Exactly solvable pieces for the spin-1/2 Heisenberg model on the J₁–J₂ diamond lattice, J = (1, 1)

Spins 1/2 sit on the infinite J₁–J₂ diamond lattice. Its 3D cell has two sites (A1, A2), and A2(1,0,0) is A2 shifted by (1,0,0) cells. Each cell's 16 bonds form two symmetry classes:
class 1, J₁ = 1: A1–A2, A1–A2(1,0,0), A1–A2(0,1,0), A1–A2(0,0,−1) (first neighbours, making a connected net)
class 2, J₂ = 1: A1–A1(1,0,0), A1–A1(0,1,0), A1–A1(0,0,1), A1–A1(1,−1,0), A1–A1(1,0,1), A1–A1(0,1,1), A2–A2(1,0,0), A2–A2(0,1,0), A2–A2(0,0,1), A2–A2(1,−1,0), A2–A2(1,0,1), A2–A2(0,1,1) (second neighbours, making separate nets)
H = Σ J Sᵢ·Sⱼ counts each bond once, with ħ = 1. Bound the ground-state energy per site, e.

Decimal bounds are rounded outwards (lower ones down, upper ones up). Gaps and percentages come from the printed numbers.

Let cₖ be the mean of ⟨S·S⟩ over class k. The classes have 2 and 6 bonds per site, so e = 2c₁ + 6c₂. An operator inequality on a small piece, averaged over its symmetry copies, constrains c₁ and c₂ in any state. Minimizing e under such constraints gives a lower bound. A piece's sites are numbered as listed, and a sum of spins shares its letter with its quantum number.

Single bonds allow −3/4 ≤ c₁, c₂ ≤ 1/4, so e ≥ −6, with the optimum c = (−3/4, −3/4).

Stars.
(a) On the 16-arm star {A1, A2, A1(1,0,0), A1(−1,0,0), A1(0,1,0), A1(0,−1,0), A1(0,0,1), A1(0,0,−1), A2(1,0,0), A2(0,1,0), A2(0,0,−1), A1(1,−1,0), A1(−1,1,0), A1(1,0,1), A1(−1,0,−1), A1(0,1,1), A1(0,−1,−1)}, K = S₂+…+S₁₇ and T = S₁+K give S₁·K = (1/2)T(T+1) − (1/2)K(K+1) − 3/8, with minimum −9/2 at (K, T) = (8, 15/2) (next −4 at (7, 13/2), then −7/2 at (6, 11/2)). Its four class-1 and twelve class-2 bonds give 4c₁ + 12c₂ ≥ −9/2, which the last optimum's −12 violates.
By (a), e = (1/2)(4c₁ + 12c₂) ≥ −9/4, now at c = (−1/4, −7/24).

Simplices.
(b) On the triangle {A1, A1(1,0,0), A1(1,0,1)}, T = S₁+S₂+S₃ gives S₁·S₂ + S₁·S₃ + S₂·S₃ = (1/2)T(T+1) − 9/8, with minimum −3/4 at T = 1/2 (next 3/4 at 3/2). Its three bonds of class 2 give 3c₂ ≥ −3/4, which the last optimum's −7/8 violates.
(c) On the 5-site simplex {A1, A2, A1(−1,0,0), A1(0,−1,0), A1(0,0,1)}, T = S₁+…+S₅ gives (the sum of all pairs' products among S₁, S₂, S₃, S₄, S₅) = (1/2)T(T+1) − 15/8, with minimum −3/2 at T = 1/2 (next 0 at 3/2, then 5/2 at 5/2). Its bonds 1–2, 2–3, 2–4, 2–5 (class 1) and 1–3, 1–4, 1–5, 3–4, 3–5, 4–5 (class 2) give 4c₁ + 6c₂ ≥ −3/2, which the last optimum's −11/4 violates.
By (b) and (c), e = (3c₂) + (1/2)(4c₁ + 6c₂) ≥ −3/4 − 3/4 = −3/2, now at c = (0, −1/4).

Complete multipartite pieces gain nothing, as c = (0, −1/4) still satisfies all 6 inequalities kept for these pieces, which aren't listed here.

Pieces with weighted inner bonds.
(d) On the 7-site piece {A1, A1(1,0,0), A1(0,1,0), A1(0,0,−1), A2(1,0,0), A1(1,−1,0), A1(1,0,1)}, K = S₁+S₂, L = S₃+S₄, M = S₅+S₆+S₇, N = L+M and T = K+N give 12K·N + 10(S₅·S₆ + S₅·S₇ + S₆·S₇) + 15S₃·S₄ + 15S₁·S₂ = 6T(T+1) − 6N(N+1) + 5M(M+1) + (15/2)L(L+1) + (3/2)K(K+1) − 135/4, with minimum −30 at (K, L, M, N, T) = (0, 0, 1/2, 1/2, 1/2), (1, 0, 3/2, 3/2, 1/2) and (1, 1, 1/2, 3/2, 1/2) (next −27 at (1, 0, 1/2, 1/2, 1/2) and (1, 1, 3/2, 5/2, 3/2)). Its four class-1 and eleven class-2 bonds, counted with their weights, give 44c₁ + 136c₂ ≥ −30, which the last optimum's −34 violates.
(e) On the 8-site piece {A1, A2, A1(−1,0,0), A1(0,−1,0), A1(0,0,1), A2(1,0,0), A2(0,1,0), A2(0,0,−1)}, K = S₁+S₂, L = S₃+S₄+S₅, M = S₆+S₇+S₈, N = L+M and T = K+N give 3K·N + 2(S₆·S₇ + S₆·S₈ + S₇·S₈) + 2(S₃·S₄ + S₃·S₅ + S₄·S₅) + 6S₁·S₂ = (3/2)T(T+1) − (3/2)N(N+1) + M(M+1) + L(L+1) + (3/2)K(K+1) − 9, with minimum −15/2 at (K, L, M, N, T) = (0, 1/2, 1/2, 0, 0), (0, 1/2, 1/2, 1, 1), (1, 1/2, 1/2, 1, 0), (1, 1/2, 3/2, 2, 1) and (1, 3/2, 3/2, 3, 2) (next −9/2), up to swapping like groups of sites. Its seven class-1 and twelve class-2 bonds, counted with their weights, give 24c₁ + 30c₂ ≥ −15/2, which the last optimum's −15/2 just meets.
By (d) and (e), e = (7/162)(44c₁ + 136c₂) + (1/243)(24c₁ + 30c₂) ≥ −35/27 − 5/162 = −215/162, now at c = (−5/81, −65/324).

Trial states give upper bounds.
Point the spins in a plane, with A1 at 0°, A2 at 0°, and turn them by 255°, 105° and 180° per cell along the three axes. Then c₁ = (1/16)cos 0° + (1/8)cos 105° + (1/16)cos 180° and c₂ = (1/12)cos 75° + (1/12)cos 105° + (1/24)cos 150° + (1/24)cos 180°, so e ≤ −0.5312.
Put the whole cell up, reversing with each step along the second or third axis. Then 2 of 4 and 8 of 12 bonds are antiparallel, so c = (0, −1/12) and e ≤ −1/2 = −0.5.
On each antiparallel bond, with i up and j down, now apply exp(−2iθ SˣᵢSʸⱼ), and write s = sin θ, u = cos θ. These gates commute, and a partner of spin S shortens a site's mean spin by u^(2S). Summing 2S over a site's partners gives m = 10. With g = uᵐ⁻¹, a gated bond's ⟨S·S⟩ is multiplied by gᵢgⱼ + s(gᵢ + gⱼ), and any other's by u^(2S) for each partner that its ends don't share:
  c₁ = (1/8)u¹² − (1/8)u¹⁸ − (1/4)su⁹
  c₂ = (1/24)u¹⁰ + (1/24)u¹² − (1/6)u¹⁸ − (1/3)su⁹
At s = 0.16, c ≈ (−0.027586, −0.107169) and e ≤ −0.6981.
Or isolate the octahedron {A1, A2(0,1,1), A2, A1(0,1,1), A1(0,0,1), A2(0,1,0)}, repeated by (1,0,0), (1,−1,1) and (0,1,2). Rotation-averaged ground states make all other bonds vanish. On {A1, A2(0,1,1), A2, A1(0,1,1), A1(0,0,1), A2(0,1,0)}, K = S₁+S₂, L = S₃+S₄, M = S₅+S₆ and T = K+L+M give K·L + K·M + L·M = (1/2)T(T+1) − (1/2)M(M+1) − (1/2)L(L+1) − (1/2)K(K+1), with minimum −3 at (K, L, M, T) = (1, 1, 1, 0). So e ≤ (−3)/6 = −1/2 = −0.5.

Each row keeps the pieces above it, except in the last column. Gaps run from the exact fractions above to the −0.6981 of the gated state, relative to its magnitude.
pieces added | inequalities kept for these pieces (the strongest for each left side) | e ≥ | gap | e ≥ from these and single bonds
single bonds | 4 | −6.0000 | 759% | −6.0000
stars | 4 | −2.2500 | 222% | −2.2500
simplices | 4 | −1.5000 | 115% | −1.5000
complete multipartite pieces | 6 | −1.5000 | 115% | −1.6667
pieces with weighted inner bonds | 74 | −1.3272 | 90% | −1.3272
The last column also rests on:
  8c₂ ≥ −2, from equal weights on the square pyramid {A1(1,0,0), A1, A1(1,1,1), A1(0,1,0), A1(1,0,1)}
  3c₁ + 6c₂ ≥ −7/4, from equal weights on the triangular bipyramid {A1(−1,0,0), A1(0,−1,0), A1(0,0,1), A1, A2}
  for complete multipartite pieces, e = (1/4)(8c₂) + (2/3)(3c₁ + 6c₂) ≥ −1/2 − 7/6 = −5/3
Of the inequalities kept in all rows together, 81 aren't printed above, as no bound in the table needs them.

So −1.3272 ≤ e ≤ −0.6981. The gated state leaves slack 14.2112 in (d) and 3.6229 in (e). Multiplied by 7/162 and 1/243, that is 98% and 2% of the gap of 0.6291. With e ≤ −0.6981, single bonds and the lettered inequalities force c₁ ≥ −0.287; −0.250 ≤ c₂ ≤ −0.020.

Varying J₂ alone also uses:
  16c₁ + 6c₂ ≥ −9/2, from weights 4 (1–2, 1–3, 1–4, 1–5) and 1 (2–3, 2–4, 2–5, 3–4, 3–5, 4–5) on the 5-site simplex {A1, A2, A2(1,0,0), A2(0,1,0), A2(0,0,−1)}
  11c₂ ≥ −9/4, from weights 3 (1–2) and 1 (1–3, 1–4, 1–5, 1–6, 2–3, 2–4, 2–5, 2–6) on the 6-site piece {A1, A1(1,0,0), A1(0,1,0), A1(0,0,−1), A1(1,−1,0), A1(1,0,1)}
The bound is then a broken line:
J₂ | optimal c | e ≥
0 to 1/8 | (−3/8, 1/4) | −3/4 + (3/2)J₂
1/8 to 5/12 | (−15/56, −1/28) | −15/28 − (3/14)J₂
5/12 to 34/33 | (−5/81, −65/324) | −10/81 − (65/54)J₂
34/33 to 2 | (−6/121, −9/44) | −12/121 − (27/22)J₂